The 5gδ level of KF²⁷⁺ at R = 2.5 bohr

An electron in ℝ³ has H = −½Δ − 19/r_A − 9/r_B in atomic units, with A and B fixed 2.5 apart. In ξ = (r_A+r_B)/2.5 and η = (r_B−r_A)/2.5, 5gδ has axial angular momentum m = 2, no node in ξ and 2 nodes in η. We enclose the 5gδ eigenvalue E.

Bounds are rounded outwards (lower ones down, upper ones up). Gaps and percentages come from the printed numbers, unless stated otherwise.

At R = 0 the level is the 5g state of charge 28, at −392/25. 3dδ, 4fδ and 5gδ never cross, so at large R they end at −361/18 (n = 3 on A), −361/32 (n = 4 on A) and −361/50 (n = 5 on A), 5gδ with parabolic numbers n₁ = 0, n₂ = 2.

With E = −(8/25)p², 2r_Ar_B(H−E) splits into
X = −∂(ξ²−1)∂ + 4/(ξ²−1) + p²(ξ²−1) − 70ξ on ξ > 1 and Y = −∂(1−η²)∂ + 4/(1−η²) + p²(1−η²) − 25η on |η| < 1.
Let α be X's lowest eigenvalue, and β Y's third. Both grow with p, and they cancel at the p of 5gδ. So any p and λ with α ≥ λ ≥ −β prove E ≥ −(8/25)p², and the reverse inequalities prove the reverse.

For a lower bound take p = 6.3 and λ = −47.5, and put ν = 70/2p = 50/9 and x = 12.6(ξ−1). Expand in Laguerre functions, f = x e^(−x/2) Σ cₖLₖ⁽²⁾(x), whose squared norms go as the binomials C(k+2,2). X is the diagonal 25.2(k+3/2) − ν(ν−1) − 70, plus D†D with D = x d/dx + x/2 − 41/9, minus 25.2/(x+25.2). D†D is a sum of squares that link neighbouring k. The last term is −1 plus more squares, since f²x/(x+25.2) is the minimum of (f−d)² + xd²/25.2 over a second series d with coefficients dₖ. Dropping the squares that reach k ≥ 3 can only lower X + 47.5. It leaves a diagonal tail ≥ 64.5 and this form, exact in the proof and rounded here:
−11.01c₀² + 42.57c₁² + 236.3c₂² + (3.556c₀ + 3c₁)² + 3(2.556c₁ + 4c₂)² + (c₀ − d₀)² + 3(c₁ − d₁)² + 6(c₂ − d₂)² + 0.1190(d₀ − d₁)² + 0.4762(d₁ − d₂)².
Gaussian elimination, here and below on the exact form, gives the pivots 1.12 (d₀), 1.74 (c₀), 3.58 (d₁), 7.23 (c₁), 6.40 (d₂), 157 (c₂). Each negative one counts an eigenvalue under λ, and with no negative pivot, α ≥ −47.5.

On series Σ (2l+1)uₗPₗ⁽²⁾(η) of associated Legendre functions, Y − 47.5 has the form Σ C(l+2,4)[(2l+1)(l²+l−72.5)uₗ² + 25(l+3)(uₗ−uₗ₊₁)² + 39.69(l+3)(l+4)(uₗ−uₗ₊₂)²/(2l+3)]. Dropping the squares that reach l ≥ 10 leaves a tail ≥ 37.5 and this symmetric 8×8 band matrix:
l | diagonal | to l+1 | to l+2 | pivot
2 | −37.4 | −125 | −170.1 | −37.4
3 | −316.4 | −750 | −926.1 | 101
4 | −511.5 | −2625 | −3031 | −62.8
5 | 1882 | −7000 | −7694 | 285647
6 | 14696 | −15750 | −16670 | 21290
7 | 56118 | −31500 | −32359 | 50861
8 | 104135 | −57750 | – | 60222
9 | 199834 | – | – | 64973
With 2 negative pivots, β ≥ 47.5 and E ≥ −(8/25)(6.3)² ≥ −12.71.

For an upper bound keep every square, but set the coefficients with k ≥ 3 or l ≥ 10 to zero, which can only raise α and β. At p = 6.2, λ = −48.2 and ν = 175/31, X + 48.2 gives
−11.82c₀² + 38.93c₁² + 226.7c₂² + (3.645c₀ + 3c₁)² + 3(2.645c₁ + 4c₂)² + 6(1.645c₂)² + (c₀ − d₀)² + 3(c₁ − d₁)² + 6(c₂ − d₂)² + 0.1210(d₀ − d₁)² + 0.4839(d₁ − d₂)² + 1.210d₂²,
which is about −3.7 at (d₀, c₀, d₁, c₁, d₂, c₂) = (5, 6, −1, −1, 0, 0), so α < −48.2. Y − 48.2 gives Σ C(l+2,4)[(2l+1)(l²+l−73.2)uₗ² + 25(l+3)(uₗ−uₗ₊₁)² + 38.44(l+3)(l+4)(uₗ−uₗ₊₂)²/(2l+3)]:
l | diagonal | to l+1 | to l+2 | pivot
2 | −46.26 | −125 | −164.7 | −46.3
3 | −370.1 | −750 | −896.9 | −32.3
4 | −706.8 | −2625 | −2935 | 2758
5 | 1341 | −7000 | −7451 | 13879
6 | 13438 | −15750 | −16145 | 10270
7 | 53533 | −31500 | −31340 | 24078
8 | 157193 | −57750 | – | −2731
9 | 387659 | – | – | 6.71×10⁶
With 3 negative pivots, β < 48.2 and E < −12.30.

Keeping N Laguerre and L Legendre terms, and tuning p, gives these bounds on E. The spreads are the distances between the two bounds on α, and on β, at the true p.
N | L | α spread | β spread | lower | upper | gap/(−E) | time
0 | 0 | – | – | −57.3 | none | – | 6 ms
2 | 4 | 0.6 | 26 | −23.0 | −11.7 | 91% | 8 ms
2 | 6 | 0.6 | 4 | −13.10 | −12.23 | 7.0% | 8 ms
3 | 8 | 0.005 | 0.8 | −12.56 | −12.37 | 1.5% | 8 ms
3 | 10 | 0.005 | 0.02 | −12.3927 | −12.3881 | 0.037% | 8 ms
4 | 12 | 4×10⁻⁶ | 0.0002 | −12.388625 | −12.388590 | 0.00028% | 9 ms
4 | 14 | 4×10⁻⁶ | 7×10⁻⁷ | −12.3885937 | −12.3885926 | 8.9×10⁻⁶% | 9 ms
The first row, with no squares, solves 6p + 35/p − 1225/p² = 76. With long cuts but one whole group of squares omitted, the bound is −29.9 without p²(1−η²) (141% too low), −18.8 without 25(1−η) (52% too low), −14.5 without D†D (17% too low) and −12.418 without the differences of the dₖ (0.24% too low).

Uncertified, the eigenfunctions of X and Y for 5gδ have ⟨ξ⟩ = 1.330, ⟨ξ²⟩ = 1.803, ⟨η⟩ = −0.229 and ⟨η²⟩ = 0.288. So ⟨1/r_A⟩ = (4/5)(1.330 − 0.229)/(1.803 − 0.288) = 0.581, ⟨1/r_B⟩ = (4/5)(1.330 + 0.229)/(1.803 − 0.288) = 0.823. Their unrounded values give ⟨−½Δ⟩ = 6.07 and, by the virial theorem, dE/dR = 2.5.

Stretching KF²⁷⁺ in 5gδ, cuts that reach a gap of 0.01% before rounding give:
R | p | N | L | E
1.2 | 3.4 | 4 | 8 | [−15.684, −15.682]
2.5 | 6.2 | 4 | 11 | [−12.389, −12.388]
4 | 8.9 | 4 | 14 | [−9.9457, −9.9451]
6 | 13 | 3 | 17 | [−8.9205, −8.9196]
10 | 20 | 3 | 22 | [−8.1917, −8.1910]
20 | 39 | 3 | 31 | [−7.6884, −7.6876]
At R = 1.2 the level is below both its limits, so neither −392/25 nor −361/50 bounds it from below.